Magnetization steps of spins 1/2 on a 14-site fragment of the body-centred cubic lattice

All 14 sites have spin s = 1/2. H = Σ J Sᵢ·Sⱼ over 21 bonds:
J = 1 on 1–2, 1–3, 2–4, 2–5, 2–6, 3–5, 3–6, 3–7, 4–8, 4–9, 5–9, 6–9, 8–10, 8–11, 8–12, 9–11, 9–12, 10–13, 11–13, 12–13, 13–14
Bound the lowest energy E(S) of each total spin. With M the total Sᶻ, which M are provably the ground state's in H − hM?

Bounds on E(S) are rounded outwards (lower ones down, upper ones up), and the largest ε is rounded up. Gaps, steps and percentages come from the printed numbers.

The polarized state has E(7) = 21×0.25 = 5.25. A magnon Σ uᵢS⁻ᵢ lowers this by ε if εuᵢ = Σⱼ J sⱼ(uᵢ − uⱼ). Here Σⱼ J sⱼ is 1 on {1,10}, 2 on {2,3,8,13}, 1.5 on {4,5,6,11,12}, 0.5 on {7,14} and 2.5 on {9}, which leads to ε(ε − 3/2)²(ε⁵ − 7ε⁴ + 17ε³ − (137/8)ε² + (107/16)ε − 23/32)(ε⁶ − 11ε⁵ + 47ε⁴ − (791/8)ε³ + (1705/16)ε² − (1757/32)ε + 329/32) = 0. The largest ε is just under 3.5912. Magnons are bosons whose hard cores and SᶻSᶻ repulsion (J > 0) only raise the energy, so E(7 − k) ≥ 5.25 − 3.5912k, and ε is the saturation field.

For S = 3, split H − (210/97)M into solvable pieces, whose minima add up to a lower bound. S(A) sums the spins on the sites A, and a ⊗ b → c gives the sizes of two spins and of their sum. M′ is a piece's own M:
  (9/97) S₁·S₂ − (9/97)M′ is least at 1/2 ⊗ 1/2 → 0: (9/97)×(−3/4) − (9/97)×0 = −27/388; likewise S₈·S₁₀
  (24/97) S₂·S(1,4) − (36/97)M′ is least at 1/2 ⊗ 1 → 1/2: (24/97)×(−1) − (36/97)×(1/2) = −42/97; likewise S₈·S(4,10)
  (13/97) S₂·S(1,5) − (39/194)M′ is least at 1/2 ⊗ 1 → 1/2: (13/97)×(−1) − (39/194)×(1/2) = −91/388; likewise S₂·S(1,6), S₈·S(10,11) and S₈·S(10,12)
  (46/97) S₃·S(1,7) − (69/97)M′ is least at 1/2 ⊗ 1 → 1/2: (46/97)×(−1) − (69/97)×(1/2) = −161/194; likewise S₁₃·S(10,14)
  (19/97) S₃·S(5,7) − (57/194)M′ is least at 1/2 ⊗ 1 → 1/2: (19/97)×(−1) − (57/194)×(1/2) = −133/388; likewise S₃·S(6,7), S₁₃·S(11,14) and S₁₃·S(12,14)
  (13/97) S₃·S(1,5,6,7) is least at 1/2 ⊗ 2 → 3/2: (13/97)×(−3/2) = −39/194; likewise S₁₃·S(10,11,12,14)
  (22/97) S₄·S(2,8) is least at 1/2 ⊗ 1 → 1/2: (22/97)×(−1) = −22/97
  (5/97) S₄·S(2,8,9) is least at 1/2 ⊗ 3/2 → 1: (5/97)×(−5/4) = −25/388
  (3/97) S₉·S(5,11) − (9/194)M′ is least at 1/2 ⊗ 1 → 1/2: (3/97)×(−1) − (9/194)×(1/2) = −21/388; likewise S₉·S(5,12), S₉·S(6,11) and S₉·S(6,12)
  (18/97) S₉·S(5,6,11,12) is least at 1/2 ⊗ 2 → 3/2: (18/97)×(−3/2) = −27/97
  (38/97) S(2,3)·S(1,5,6) − (57/97)M′ is least at 1 ⊗ 3/2 → 1/2: (38/97)×(−5/2) − (57/97)×(1/2) = −247/194; likewise S(8,13)·S(10,11,12)
  (46/97) S(2,9)·S(4,5,6) − (69/97)M′ is least at 1 ⊗ 3/2 → 1/2: (46/97)×(−5/2) − (69/97)×(1/2) = −299/194; likewise S(8,9)·S(4,11,12)
  (27/97) S(3,9)·S(5,6) − (27/97)M′ is least at 1 ⊗ 1 → 0: (27/97)×(−2) − (27/97)×0 = −54/97; likewise S(9,13)·S(11,12)
Bonds in several pieces get their full J: 38/97 + 24/97 + 2×13/97 + 9/97 = 1 on 1–2; 46/97 + 38/97 + 13/97 = 1 on 1–3, 2–5; 46/97 + 24/97 + 22/97 + 5/97 = 1 on 2–4; 38/97 + 27/97 + 19/97 + 13/97 = 1 on 3–5; 46/97 + 2×19/97 + 13/97 = 1 on 3–7; 2×46/97 + 5/97 = 1 on 4–9; 46/97 + 27/97 + 18/97 + 2×3/97 = 1 on 5–9 (and bonds equivalent by symmetry). The pieces' fields total 69/97 + 57/97 + 36/97 + 2×39/194 + 9/97 = 210/97 on 1, 2, 8, 10; 69/97 + 57/97 + 2×57/194 + 27/97 = 210/97 on 3, 13; 2×69/97 + 2×36/97 = 210/97 on 4; 69/97 + 57/97 + 57/194 + 27/97 + 39/194 + 2×9/194 = 210/97 on 5, 6, 11, 12; 69/97 + 2×57/194 = 126/97 on 7, 14; 2×69/97 + 2×27/97 + 4×9/194 = 210/97 on 9. The field missing on single spins costs at most 2×(84/97)×(1/2) = 84/97. The sum is −2×27/388 − 2×42/97 − 4×91/388 − 2×161/194 − 4×133/388 − 2×39/194 − 22/97 − 25/388 − 4×21/388 − 27/97 − 2×247/194 − 2×299/194 − 2×54/97 − 84/97 = −5343/388, so at M = S, E(S) ≥ −5343/388 + (210/97)S.

A moment bound minimizes ⟨H⟩ requiring only ⟨O†O⟩ ≥ 0 for spin polynomials O of a given degree, and that S² acts as S(S+1) in the moments used. From degree 2 it also uses two facts about a sector's lowest state: ⟨[H, Sᵢ·Sⱼ×Sₖ]⟩ = 0, and ⟨[O, [H, O]]⟩ ≥ 0 for O = Σ c Sᵢ·Sⱼ. At S = 3 the sizes are 37 (<0.1 s) and 909 (1 s) moments. Certified bounds on E(S), with the pieces retuned for each S:
S | multiplets | magnons ≥ | pieces ≥ | degree 1 ≥ | degree 2 ≥ | trial ≤
6 | 13 | 1.658 | 1.557 | −9.196 | 1.658 | 1.659
5 | 77 | −1.933 | −2.017 | −11.859 | −1.393 | −1.332
4 | 273 | −5.524 | −4.823 | −14.040 | −3.981 | −3.870
3 | 637 | −9.115 | −7.276 | −15.751 | −6.031 | −5.903
2 | 1001 | −12.706 | −7.750 | −15.221 | −7.523 | −7.498
1 | 1001 | −16.298 | −7.750 | −14.592 | −7.310 | −7.251
0 | 429 | −19.889 | −7.750 | −13.538 | −6.992 | −6.929

Relative to the spectrum's width, about 5.25 + 7.498 = 12.748, the worst gaps to the trial energies are 102% for magnons (at S = 0), 11% for pieces (at S = 3), 85% for degree 1 (at S = 6) and 1.0% for degree 2 (at S = 3).

M = S is lowest wherever its trial energy − hS is below the lower bound − hS′ of every other spin S′. That proves these steps below saturation:
  M = 2 between h = 0 and −6.031 + 7.498 = 1.467
  M = 3 between h = −5.903 + 7.523 = 1.62 and −3.981 + 5.903 = 1.922
  M = 4 between h = −3.87 + 6.031 = 2.161 and −1.393 + 3.87 = 2.477
  M = 5 between h = −1.332 + 3.981 = 2.649 and 1.658 + 1.332 = 2.99
  M = 6 between h = 1.659 + 1.393 = 3.052 and 5.25 − 1.659 = 3.591
The widest of these, at 2/7 of the full M, spans 41% of the saturation field. With the upper and lower bounds swapped, the same test shows that S = 0 and 1 are never lowest at any h ≥ 0. The graph is bipartite, so Lieb–Mattis gives S = 2 at h = 0 without any numerics.